The anatomy of a DQG certificate for the cyanate ion (NCO⁻) with O–C–N at 135°, (12e, 10o)

The model geometry is linear, with these bond lengths in Å: C–O 1.22; C–N 1.19. From there the angle O–C–N is set to 135°. H is the Coulomb Hamiltonian of 12 electrons in the 10 natural orbitals of a ¹A′ CASSCF/STO-3G solution, with 5 inner orbitals (5 a′) kept full. This finite model is defined by its integrals in double precision, and its lower bounds say nothing about the continuum.

Orbitals (Cs labels; main atomic weights):
1 (a′): σ(C–O, C–N); O 2p 33%, N 2p 28%, C 2s 24%
2 (a′): σ(C–O, C–N); O 2p 35%, N 2p 31%, C 2p 28%
3 (a″): π(C–O); O 2p 57%, C 2p 37%
4 (a′): in-plane π(C–O); O 2p 51%, C 2p 31%
5 (a″): mixed π; N 2p 60%, O 2p 28%
6 (a′): mixed; N 2p 54%, O 2p 25%
7 (a′): in-plane π*(C–O, C–N); N 2p 39%, C 2p 35%
8 (a″): π*(C–O, C–N); C 2p 50%, N 2p 35%
9 (a′): σ*(C–O, C–N); C 2s 39%, O 2p 20%, C 2p 18%
10 (a′): σ*(C–O, C–N); C 2p 47%, N 2p 21%, N 2s 15%

The determinant Φ with occupations |2222220000⟩ lies at −164.7391 hartree. E is H's lowest singlet eigenvalue, in millihartree (mEh) from there, and −E will be called the correlation energy. Which spin and symmetry blocks of the D, Q and G conditions carry the lower bound, and which squares hold its slack?

Energy bounds are rounded outwards (lower ones down, upper ones up). The gaps and percentages that follow come from the printed numbers, except the channels' shares in Φ and Ψ, which are rounded to add up to 100%.

⟨H⟩ is linear in the one- and two-electron density matrices (the moments), so its minimum under conditions that every state obeys is a lower bound, here certified in interval arithmetic. The minimizing moments are called the optimum. With annihilators a, occupations n = a†a and their total N, ⟨B†B⟩ ≥ 0 for any linear combination B of monomials aa (D), a†a† (Q) or a†a (G). The moments are spin-invariant, and obey the sum rules ⟨X(N − 12)⟩ = ⟨XS_z⟩ = 0 for X = 1 or a†a. So the 12 electrons form 21 singlet and 45 triplet pairs, and the 8 holes 10 and 18. The singlet operators are P(p,q) = (a_p↑a_q↓ + a_q↑a_p↓)/√2, P(p,p) = a_p↑a_p↓ and C(p,q) = (a†_p↑a_q↑ + a†_p↓a_q↓)/√2, and the triplets are represented by R(p,q) = a_p↑a_q↑ and M(p,q) = a†_p↑a_q↓. Each condition thus splits into a singlet and a triplet channel, which are matrices with a row for each operator.

Full CI (7,028 ¹A′ functions) gives a state Ψ with the leading weights |2222220000⟩ 0.873, |2222111100⟩ 0.027, |2222202000⟩ 0.026, |2222020200⟩ 0.014, |2211221100⟩ 0.0062, |2220222000⟩ 0.0055 and occupations 1.988, 1.978, 1.974, 1.963, 1.925, 1.900, 0.130, 0.100, 0.026, 0.015. Ψ proves E ≤ −205.6 and is numerically exact, so a lower bound's gap to that is its own slack. DQG gives E ≥ −235.0 in 1.4 s, a gap of 29.4 mEh, or 14% of the correlation energy.

The multipliers found write H − L = Σ w B†B, with L the bound and w ≥ 0 in mEh, up to the sum rules and the spin average. So in Φ the squares add up to −L = 235 mEh. These are the largest, with the leading terms of each normalized B (all such details are uncertified).
block | terms of B that annihilate Φ | its other terms | w | ⟨B†B⟩ in Φ | product
G singlet A′ | 0.39 C(2,9) + 0.30 C(5,8) − 0.29 C(6,7) + … | −0.15 C(4,4) − 0.13 C(7,6) + 0.13 C(8,5) + 0.11 C(5,5) − 0.11 C(3,3) + … | 1998 | 0.045 | 89.9
G singlet A′ | 0.50 C(1,9) − 0.47 C(2,10) − 0.33 C(3,8) + … | −0.11 C(8,3) + 0.10 C(7,6) − 0.10 C(7,4) − 0.09 C(5,5) − 0.09 C(8,5) + … | 1393 | 0.054 | 75.2
Q singlet A′ | 0.46 P†(3,3) + 0.38 P†(4,4) + 0.34 P†(2,2) + … | 0.09 P†(7,7) + 0.08 P†(8,8) + 0.07 P†(9,9) − 0.03 P†(9,10) + 0.03 P†(10,10) + … | 368 | 0.021 | 7.73
D singlet A′ | 0.66 P(10,10) + 0.57 P(9,9) + 0.34 P(8,8) + … | 0.08 P(6,6) + 0.08 P(5,5) + 0.06 P(4,4) + 0.05 P(2,2) + 0.05 P(1,1) + … | 261 | 0.025 | 6.53
That is 76% of the sum.

In Ψ they add up to the gap, and the bound would be exact if every B annihilated Ψ. These are the largest there.
block | terms of B that annihilate Φ | its other terms | w | ⟨B†B⟩ in Ψ | product
G singlet A′ | 0.39 C(2,9) + 0.30 C(5,8) − 0.29 C(6,7) + … | −0.15 C(4,4) − 0.13 C(7,6) + 0.13 C(8,5) + 0.11 C(5,5) − 0.11 C(3,3) + … | 1998 | 0.0015 | 3.00
G singlet A′ | 0.50 C(1,9) − 0.47 C(2,10) − 0.33 C(3,8) + … | −0.11 C(8,3) + 0.10 C(7,6) − 0.10 C(7,4) − 0.09 C(5,5) − 0.09 C(8,5) + … | 1393 | 0.0014 | 1.95
G singlet A′ | 0.46 C(1,9) + 0.39 C(1,10) + 0.35 C(9,10) + … | 0.14 C(1,1) − 0.14 C(4,4) + 0.06 C(7,4) + 0.04 C(2,2) − 0.03 C(7,6) + … | 496 | 0.0027 | 1.34
G singlet A″ | 0.48 C(1,8) + 0.44 C(8,9) − 0.39 C(3,9) + … | −0.04 C(8,4) − 0.03 C(9,3) + 0.02 C(8,1) − 0.02 C(9,5) + 0.02 C(8,6) + … | 480 | 0.0023 | 1.10
That is 25% of the sum.

Each channel's share of those two sums, over all its squares before rounding, and the bound without it:
channel | rows | in Φ | in Ψ | E ≥ without it | factor on the gap
D singlet | 55 | 4% | 6% | −239.3 | ×1.15
D triplet | 45 | < 1% | 1% | −235.0 | ×1.00
Q singlet | 55 | 11% | 12% | −254.7 | ×1.67
Q triplet | 45 | 1% | 11% | −245.5 | ×1.36
G singlet | 100 | 77% | 54% | −1294 | ×37.0
G triplet | 100 | 7% | 16% | −247.0 | ×1.41

Without the G singlet, the optimum violates G, for example on orbitals 5 [mixed π], 6 [mixed], 7 [in-plane π*(C–O, C–N)] and 8 [π*(C–O, C–N)]. Take B₁ = a†₈↓a₅↓, B₂ = a†₇↓a₆↓ and B₃ = a†₅↑a₈↑.
rounded mean of | Ψ | optimum
B₁†B₁ = n₅↓(1−n₈↓) = n₅↓ − n₅↓n₈↓ | 0.948 | 0.635
B₂†B₂ = n₆↓(1−n₇↓) = n₆↓ − n₆↓n₇↓ | 0.932 | 0.483
B₃†B₃ = (1−n₅↑)n₈↑ = n₈↑ − n₅↑n₈↑ | 0.036 | 0.212
B₁†B₂ = a†₅↓a₈↓a†₇↓a₆↓ = −a†₅↓a†₇↓a₈↓a₆↓ | −0.030 | 0.046
B₁†B₃ = a†₅↓a₈↓a†₅↑a₈↑ = a†₅↑a†₅↓a₈↓a₈↑ | −0.121 | −0.335
B₂†B₃ = a†₆↓a₇↓a†₅↑a₈↑ = −a†₅↑a†₆↓a₈↑a₇↓ | 0.093 | 0.252
For B = B₁ − B₂ + 2B₃, the last column gives ⟨B†B⟩ = 0.635 + 0.483 + 4×0.212 − 2×0.046 − 4×0.335 − 4×0.252 = −0.474, against 1.228 in Ψ.

Without the Q singlet, the optimum violates Q, for example on orbitals 4 [in-plane π(C–O)], 6 [mixed] and 7 [in-plane π*(C–O, C–N)]. Take B₁ = a†₇↑a†₇↓, B₂ = a†₆↑a†₆↓ and B₃ = a†₄↑a†₄↓.
rounded mean of | Ψ | optimum
B₁†B₁ = (1−n₇↑)(1−n₇↓) = 1 − n₇↑ − n₇↓ + n₇↑n₇↓ | 0.909 | 0.865
B₂†B₂ = (1−n₆↑)(1−n₆↓) = 1 − n₆↑ − n₆↓ + n₆↑n₆↓ | 0.030 | 0.039
B₃†B₃ = (1−n₄↑)(1−n₄↓) = 1 − n₄↑ − n₄↓ + n₄↑n₄↓ | 0.009 | 0.007
B₁†B₂ = a₇↓a₇↑a†₆↑a†₆↓ = a†₆↑a†₆↓a₇↓a₇↑ | −0.158 | −0.203
B₁†B₃ = a₇↓a₇↑a†₄↑a†₄↓ = a†₄↑a†₄↓a₇↓a₇↑ | −0.072 | −0.111
B₂†B₃ = a₆↓a₆↑a†₄↑a†₄↓ = a†₄↑a†₄↓a₆↓a₆↑ | 0.012 | −0.021
For B = B₁ + 2B₂ + 2B₃, the last column gives ⟨B†B⟩ = 0.865 + 4×0.039 + 4×0.007 − 4×0.203 − 4×0.111 − 8×0.021 = −0.375, against 0.241 in Ψ.

Without the G triplet, the optimum violates G, for example on orbitals 2 [σ(C–O, C–N)], 5 [mixed π], 8 [π*(C–O, C–N)] and 9 [σ*(C–O, C–N)]. Take B₁ = a†₅↑a₂↓ and B₂ = a†₈↑a₉↓.
rounded mean of | Ψ | optimum
B₁†B₁ = n₂↓(1−n₅↑) = n₂↓ − n₂↓n₅↑ | 0.0353 | 0.0439
B₂†B₂ = (1−n₈↑)n₉↓ = n₉↓ − n₈↑n₉↓ | 0.0091 | 0.0018
B₁†B₂ = a†₂↓a₅↑a†₈↑a₉↓ = a†₂↓a†₈↑a₉↓a₅↑ | −0.0089 | −0.0117
In the last column the cross term's size exceeds the Cauchy–Schwarz limit √(0.0439×0.0018) = 0.0089. For B = B₁ + 3B₂, ⟨B†B⟩ = 0.0439 + 9×0.0018 − 6×0.0117 = −0.0101, against 0.0638 in Ψ.

Without the Q triplet, the optimum violates Q, for example on orbitals 5 [mixed π], 6 [mixed], 7 [in-plane π*(C–O, C–N)] and 8 [π*(C–O, C–N)]. Take B₁ = a†₇↑a†₈↑ and B₂ = a†₅↑a†₆↑.
rounded mean of | Ψ | optimum
B₁†B₁ = (1−n₇↑)(1−n₈↑) = 1 − n₇↑ − n₈↑ + n₇↑n₈↑ | 0.896 | 0.878
B₂†B₂ = (1−n₅↑)(1−n₆↑) = 1 − n₅↑ − n₆↑ + n₅↑n₆↑ | 0.007 | −0.002
B₁†B₂ = a₈↑a₇↑a†₅↑a†₆↑ = a†₅↑a†₆↑a₈↑a₇↑ | −0.065 | −0.074
The last column's −0.002 for B₂ is already impossible, and the cross term makes it worse. For B = B₁ + 7B₂, ⟨B†B⟩ = 0.878 − 49×0.002 − 14×0.074 = −0.256, against 0.329 in Ψ.

Without the D singlet, the optimum violates D, for example on orbitals 5 [mixed π], 7 [in-plane π*(C–O, C–N)] and 8 [π*(C–O, C–N)]. Take B₁ = a₅↓a₅↑, B₂ = a₇↓a₇↑ and B₃ = a₈↓a₈↑.
rounded mean of | Ψ | optimum
B₁†B₁ = n₅↑n₅↓ | 0.9430 | 0.9374
B₂†B₂ = n₇↑n₇↓ | 0.0396 | 0.0554
B₃†B₃ = n₈↑n₈↓ | 0.0240 | 0.0286
B₁†B₂ = a†₅↑a†₅↓a₇↓a₇↑ | −0.0207 | −0.0409
B₁†B₃ = a†₅↑a†₅↓a₈↓a₈↑ | −0.1215 | −0.1521
B₂†B₃ = a†₇↑a†₇↓a₈↓a₈↑ | 0.0067 | −0.0126
For B = B₁ + 2B₂ + 5B₃, the last column gives ⟨B†B⟩ = 0.9374 + 4×0.0554 + 25×0.0286 − 4×0.0409 − 10×0.1521 − 20×0.0126 = −0.0626, against 0.5376 in Ψ.

Dropping a single symmetry block of G gives these lower bounds, and factors on the gap.
symmetry | rows | singlet | triplet
A′ | 58 | −1291 (×36.9) | −245.2 (×1.35)
A″ | 42 | −247.0 (×1.41) | −235.6 (×1.02)